Bound states of a network with four attractive vertices and three leads

The wires are AB, CD, CF, EH of length 1; AC, AG, BH, CE, DG of length 2. Half-infinite leads start at B, D and H. A continuous ψ has the energy ∫ψ′² + Σαψ(vertex)², with α = −1/2 at C, E, G and H; α = 0 at A, B, D and F. Count the levels λ = −κ² below the continuum, and bound them.

Bounds on λ and κ are rounded outwards (lower ones down, upper ones up), and for the supersolution κ coth κℓ is rounded down and κ/sinh κℓ up. Percentages and factors come from the printed bounds, and are rounded up.

For given vertex values, named after the vertices, the least energy is approached with ψ linear on the wires and nearly constant on the leads:

2A² + 3B²/2 + 5C²/2 + 3D²/2 + E² + F² + G²/2 + H² − 2AB − AC − AG − BH − 2CD − CE − 2CF − DG − 2EH
= (F − C)² + (3/2)(B − 2A/3 − H/3)² + (3/2)(D − 2C/3 − G/3)² + (E − C/2 − H)² + (1/3)(G − 3A/2 − C)² + (7/12)(A − 12C/7 − 4H/7)² − (41/28)(C + 30H/41)² + (35/82)H².

With one negative square, there is exactly one negative level.

Cutting every wire at its midpoint lowers all levels, and forcing ψ = 0 at a vertex's neighbours raises the lowest. Either way, each attractive vertex is left at the centre of a star, whose κ solves one equation.

vertex | cut star | pinned star
C | κ[2 tanh(κ/2) + 2 tanh(κ)] = 1/2, κ ≤ 0.417 | unbound: Σ1/ℓ = 3 ≥ 1/2
E | κ[tanh(κ/2) + tanh(κ)] = 1/2, κ ≤ 0.602 | unbound: Σ1/ℓ = 3/2 ≥ 1/2
G | κ[2 tanh(κ)] = 1/2, κ ≤ 0.522 | unbound: Σ1/ℓ = 1 ≥ 1/2
H | κ[1 + tanh(κ/2) + tanh(κ)] = 1/2, κ ≤ 0.336 | unbound: Σ1/ℓ = 3/2 ≥ 1/2

So λ₁ ≥ −0.363. No pinned star binds, though the network does.

For given vertex values, the least energy plus κ²∫ψ² is a quadratic form. Its matrix Q has the diagonal α + κ×(leads) + Σκ coth κℓ and the off-diagonals −κ/sinh κℓ. At κ = 0.35, (κ coth κℓ, κ/sinh κℓ) is (1.040, 0.980) for ℓ = 1; (0.579, 0.462) for ℓ = 2. Rounded down and applied to (25, 23, 34, 26, 50, 33, 36, 41), Q gives

A: 2.198×25 − 0.980×23 − 0.462×(34 + 36) = 0.07
B: 1.969×23 − 0.980×25 − 0.462×41 = 1.845
C: 2.738×34 − 0.462×(25 + 50) − 0.980×(26 + 33) = 0.622
D: 1.969×26 − 0.980×34 − 0.462×36 = 1.242
E: 1.119×50 − 0.462×34 − 0.980×41 = 0.062
F: 1.040×33 − 0.980×34 = 1
G: 0.658×36 − 0.462×(25 + 26) = 0.126
H: 1.469×41 − 0.462×23 − 0.980×50 = 0.603

Such a positive vector with no negative row (a supersolution) makes Q positive semidefinite, so λ₁ ≥ −0.1225. In general Q has one negative pivot for each level below −κ². Take the pivots from A to H.

At κ = 0.337 they are 2.18, 1.51, 2.59, 1.58, 1.01, 0.532, 0.276, 0.0015, and at 0.336 the negative one is H's −0.0061, so −0.11357 ≤ λ₁ ≤ −0.11289.

Against that upper bound, κ² of the deepest cut star overstates the binding energy by at most a factor of 3.3, and the supersolution, with κ set just above the numerical ground state's, overstates it by at most 8.6%.

With R the inverse of the zero-energy form's matrix, changing one α by −1/Rᵥᵥ makes that form singular, and a level passes through zero.

vertex | α | Rᵥᵥ | the count becomes
A | 0 | 4/5 | 2 for α < −5/4
B | 0 | 4/7 | 2 for α < −7/4
C | −1/2 | 4/7 | 2 for α < −9/4
D | 0 | 62/35 | 2 for α < −35/62 ≈ −0.565
E | −1/2 | 62/35 | 2 for α < −33/31 ≈ −1.06
F | 0 | 11/7 | 2 for α < −7/11 ≈ −0.636
G | −1/2 | 188/35 | 2 for α < −129/188 ≈ −0.686
H | −1/2 | 82/35 | 2 for α < −38/41 ≈ −0.927